Bottom of the lowest band, from local energies, in a hexagonal lattice with space group P3̄m1

A particle in the infinite continuum has H = −∇² + V, where

V = 0.1 C₁ + 0.05 C₂
C₁ = cos x + cos y + cos(x − y)
C₂ = cos(x − z) + cos(y + z) + cos(x − y + z)

The coordinates are the phases bᵢ·r of the cell's reciprocal basis, so ∇² = ∂x² + ∂x∂y + ∂y² + 1.5∂z², with energies in units of ħ²b₁²/2m. Reciprocal vectors G = (h, j, l) have integer entries, and |G|² = h² + hj + j² + 1.5l². Bound the least energy E₀, which is measured from V's mean.

Bounds are rounded outwards (lower ones down, upper ones up). Percentages come from the printed numbers.

Term by term V ≥ −(0.1×3 + 0.05×3) = −0.45, and subdividing the cell proves V ≥ v = −0.301. To improve on E₀ ≥ −0.301, write H = (∇ + ∇S)†·(∇ + ∇S) + ε, with S real and periodic. Here ε = V + ∇²S − |∇S|² is the local energy of exp(−S). The first term is nonnegative and annihilates exp(−S), so min ε ≤ E₀ ≤ max ε (Barta).

Build S from C₁ and C₂. Each symmetrized wave C below has −∇²C = tC, so its coefficient in ∇Cᵢ·∇Cⱼ is that in CᵢCⱼ times (tᵢ + tⱼ − t)/2.

wave | t | size at most
C₁ | 1 | 3
C₂ | 2.5 | 3
C₃ = cos z | 1.5 | 1
C₄ = cos(x + z) + cos(y − z) + cos(x − y − z) | 2.5 | 3
C₅ = cos(2x − y) + cos(x − 2y) + cos(x + y) | 3 | 3
C₆ = cos 2x + cos 2y + cos(2x − 2y) | 4 | 3
C₇ = [cos(2x − y) + cos(x − 2y) + cos(x + y)] cos z | 4.5 | 3
C₈ = cos(2x − z) + cos(2y + z) + cos(2x − 2y + z) | 5.5 | 3
C₉ = cos(x + 2z) + cos(y − 2z) + cos(x − y − 2z) | 7 | 3
C₁₀ = cos(2x − 2z) + cos(2y + 2z) + cos(2x − 2y + 2z) | 10 | 3

C₁² = 3/2 + C₁ + C₅ + (1/2) C₆, so |∇C₁|² = 3/2 + (1/2) C₁ − (1/2) C₅ − (1/2) C₆
C₁C₂ = (3/2) C₃ + C₄ + C₇ + (1/2) C₈, so ∇C₁·∇C₂ = (3/2) C₃ + (1/2) C₄ − (1/2) C₇ − (1/2) C₈
C₂² = 3/2 + C₅ + C₉ + (1/2) C₁₀, so |∇C₂|² = 15/4 + C₅ − C₉ − (5/4) C₁₀

For S = s₁C₁ + s₂C₂, ε has mean −1.5 s₁² − 3.75 s₂², and its terms include C₁ times 0.1 − s₁ − 0.5 s₁² and C₂ times 0.05 − 2.5 s₂.

The coefficients 0.1 and 0.02 would make ∇²S cancel V. Tuned for a term-by-term estimate, S = 0.095 C₁ + 0.02 C₂ gives
ε = −0.0150375 + 0.0004875 C₁ − 0.0057 C₃ − 0.0019 C₄ + 0.0041125 C₅ + 0.0045125 C₆ + 0.0019 C₇ + 0.0019 C₈ + 0.0004 C₉ + 0.0005 C₁₀.
The waves add up to at most 0.05284 in size, so E₀ ≥ −0.0679.

Tuned for the true minimum, S = 0.085 C₁ + 0.021 C₂ gives
ε = −0.01249125 + 0.0113875 C₁ − 0.0025 C₂ − 0.005355 C₃ − 0.001785 C₄ + 0.0031715 C₅ + 0.0036125 C₆ + 0.001785 C₇ + 0.001785 C₈ + 0.000441 C₉ + 0.00055125 C₁₀.
Subdivision proves −0.0311 ≤ ε ≤ 0.053 everywhere.

Since min ε is concave in S, it can be maximized numerically, and then proved by subdivision. The listed waves join S in order of their terms' sizes in the last ε above. The shortfall is measured from the upper end of −0.01506300 ≤ E₀ ≤ −0.01506299, which Ritz's method and a Schur complement give in 741 fully symmetric functions (the ground state is positive, so it has that symmetry).

waves in S | rounded coefficients of C₁, C₂ | E₀ ≥ | relative shortfall | time
C₁ and C₂ | 0.084, 0.021 | −0.0309 | 105% | 57 ms
+ C₅, C₆ | 0.093, 0.020 | −0.0232 | 54% | 0.1 s
+ C₃, C₄, C₇ | 0.093, 0.020 | −0.0202 | 34% | 0.5 s
+ C₈, C₉, C₁₀ | 0.094, 0.020 | −0.01587 | 5.4% | 0.5 s
+ 10 more from the previous row's ε | 0.095, 0.020 | −0.015143 | 0.53% | 0.7 s
+ 20 more from the previous row's ε | 0.095, 0.020 | −0.0150678 | 0.032% | 1.3 s

Add one wave to C₁ and C₂ and optimize again, for six of the eight others. C₃ with a rounded coefficient of −0.0061 gives E₀ ≥ −0.0285 (removing 15% of the shortfall), C₆ with 0.00083 gives −0.0269 (25%) and C₈ with 0.00063 gives −0.0284 (16%). C₄, C₅ and C₇ each remove little or nothing.

Second-order perturbation theory gives −0.1²×(3/2)/1 − 0.05²×(3/2)/2.5 ≈ −0.01650, which is provably too low, by about 9.5% of |E₀|.